Testing nine moments of four fermion modes

The c are fermion operators, and n = c†c. Does any state have these means?
  (a) ⟨n₁⟩ = 0.4, ⟨n₂⟩ = 0.7, ⟨n₂n₃⟩ = 0.6, ⟨n₂n₄⟩ = 0, ⟨n₃n₄⟩ = 0.3, ⟨c†₁c₂⟩ = 0.5, ⟨n₁c†₂c₃⟩ = 0.1, ⟨n₂c†₁c₄⟩ = 0, ⟨c†₁c†₂c₄c₃⟩ = 0.4
  (b) ⟨n₁⟩ = 0.26, ⟨n₂⟩ = 0.76, ⟨n₂n₃⟩ = 0.24, ⟨n₂n₄⟩ = 0.16, ⟨n₃n₄⟩ = 0.04, ⟨c†₁c₂⟩ = −0.4, ⟨n₁c†₂c₃⟩ = 0.22, ⟨n₂c†₁c₄⟩ = −0.36, ⟨c†₁c†₂c₄c₃⟩ = −0.32
  (c) ⟨n₁⟩ = 0.68, ⟨n₂⟩ = 0.2, ⟨n₂n₃⟩ = 0.1, ⟨n₂n₄⟩ = 0.16, ⟨n₃n₄⟩ = 0.26, ⟨c†₁c₂⟩ = 0.1, ⟨n₁c†₂c₃⟩ = −0.16, ⟨n₂c†₁c₄⟩ = −0.28, ⟨c†₁c†₂c₄c₃⟩ = −0.08
  (d) ⟨n₁⟩ = 0.1, ⟨n₂⟩ = 0.9, ⟨n₂n₃⟩ = 0.8, ⟨n₂n₄⟩ = 0.05, ⟨n₃n₄⟩ = 0.05, ⟨c†₁c₂⟩ = −0.25, ⟨n₁c†₂c₃⟩ = 0, ⟨n₂c†₁c₄⟩ = −0.15, ⟨c†₁c†₂c₄c₃⟩ = −0.15

(a) For A = x₁·n₁c₂ + x₂·n₁c₄ + x₃·n₂c₁ + x₄·c†₂c₄c₃ with real x, every state has ⟨A†A + AA†⟩ = xᵀMx ≥ 0 (the T2 condition). Here Mᵢⱼ is the real part of ⟨Oᵢ†Oⱼ + OⱼOᵢ†⟩, for the operators O in A. The given means are real, so the adjoint of each operator has the same mean:
  M₁₁ = ⟨n₁⟩; M₁₂ = 0; M₁₃ = −⟨c†₁c₂⟩; M₁₄ = 0
  M₂₂ = ⟨n₁⟩; M₂₃ = −⟨n₂c†₁c₄⟩; M₂₄ = −⟨n₁c†₂c₃⟩
  M₃₃ = ⟨n₂⟩; M₃₄ = ⟨c†₁c†₂c₄c₃⟩
  M₄₄ = ⟨n₂⟩ − ⟨n₂n₃⟩ − ⟨n₂n₄⟩ + ⟨n₃n₄⟩
With the given numbers, M = [[0.4, 0, −0.5, 0], [0, 0.4, 0, −0.1], [−0.5, 0, 0.7, 0.4], [0, −0.1, 0.4, 0.4]]. No principal 2 × 2 minor is negative. Completing squares,
  10xᵀMx = (1/4)(4x₁ − 5x₃)² + (1/12)(3x₃ + 16x₄)² + (1/4)(4x₂ − x₄)² − (211/12)x₄².

The squared forms are independent, so a negative coefficient makes xᵀMx negative for some x, and no state has these means. For example, A = n₁c₂ + n₂c₁ − c†₂c₄c₃ demands ⟨n₁⟩ + 2⟨n₂⟩ − 2⟨c†₁c₂⟩ − ⟨n₂n₃⟩ − ⟨n₂n₄⟩ + ⟨n₃n₄⟩ − 2⟨c†₁c†₂c₄c₃⟩ ≥ 0, but 0.4 + 2·0.7 − 2·0.5 − 0.6 + 0.3 − 2·0.4 = −0.3.

(b) With the given numbers, M = [[0.26, 0, 0.4, 0], [0, 0.26, 0.36, −0.22], [0.4, 0.36, 0.76, −0.32], [0, −0.22, −0.32, 0.4]]. Completing squares,
  50xᵀMx = (1/13)(13x₁ + 20x₃)² + (1/13)(13x₂ + 18x₃ − 11x₄)² + (1/1807)(−10x₃ + 139x₄)² − (32070/1807)x₃².

No state has these means: A = n₁c₂ + n₁c₄ − n₂c₁ demands 2⟨n₁⟩ + ⟨n₂⟩ + 2⟨c†₁c₂⟩ + 2⟨n₂c†₁c₄⟩ ≥ 0, but 2·0.26 + 0.76 + 2·(−0.4) + 2·(−0.36) = −0.24.

(c) With the given numbers, M = [[0.68, 0, −0.1, 0], [0, 0.68, 0.28, 0.16], [−0.1, 0.28, 0.2, −0.08], [0, 0.16, −0.08, 0.2]]. Completing squares,
  50xᵀMx = (1/34)(34x₁ − 5x₃)² + (2/5)(4x₂ − 2x₃ + 5x₄)² + (2/345)(69x₂ + 43x₃)² − (7165/2346)x₃².

No state has these means: A = n₁c₄ − 2n₂c₁ − c†₂c₄c₃ demands ⟨n₁⟩ + 5⟨n₂⟩ − ⟨n₂n₃⟩ − ⟨n₂n₄⟩ + ⟨n₃n₄⟩ + 2⟨n₁c†₂c₃⟩ + 4⟨n₂c†₁c₄⟩ + 4⟨c†₁c†₂c₄c₃⟩ ≥ 0, but 0.68 + 5·0.2 − 0.1 − 0.16 + 0.26 + 2·(−0.16) + 4·(−0.28) + 4·(−0.08) = −0.08.

(d) With the given numbers, M = [[0.1, 0, 0.25, 0], [0, 0.1, 0.15, 0], [0.25, 0.15, 0.9, −0.15], [0, 0, −0.15, 0.1]]. Completing squares,
  20xᵀMx = (1/2)(2x₁ + 5x₃)² + (1/2)(2x₂ + 3x₃)² + (x₃ − 3x₄)² − 7x₄².

No state has these means: A = 2n₁c₂ + n₁c₄ − n₂c₁ − c†₂c₄c₃ demands 5⟨n₁⟩ + 2⟨n₂⟩ + 4⟨c†₁c₂⟩ − ⟨n₂n₃⟩ − ⟨n₂n₄⟩ + ⟨n₃n₄⟩ + 2⟨n₁c†₂c₃⟩ + 2⟨n₂c†₁c₄⟩ + 2⟨c†₁c†₂c₄c₃⟩ ≥ 0, but 5·0.1 + 2·0.9 + 4·(−0.25) − 0.8 − 0.05 + 0.05 + 2·(−0.15) + 2·(−0.15) = −0.1.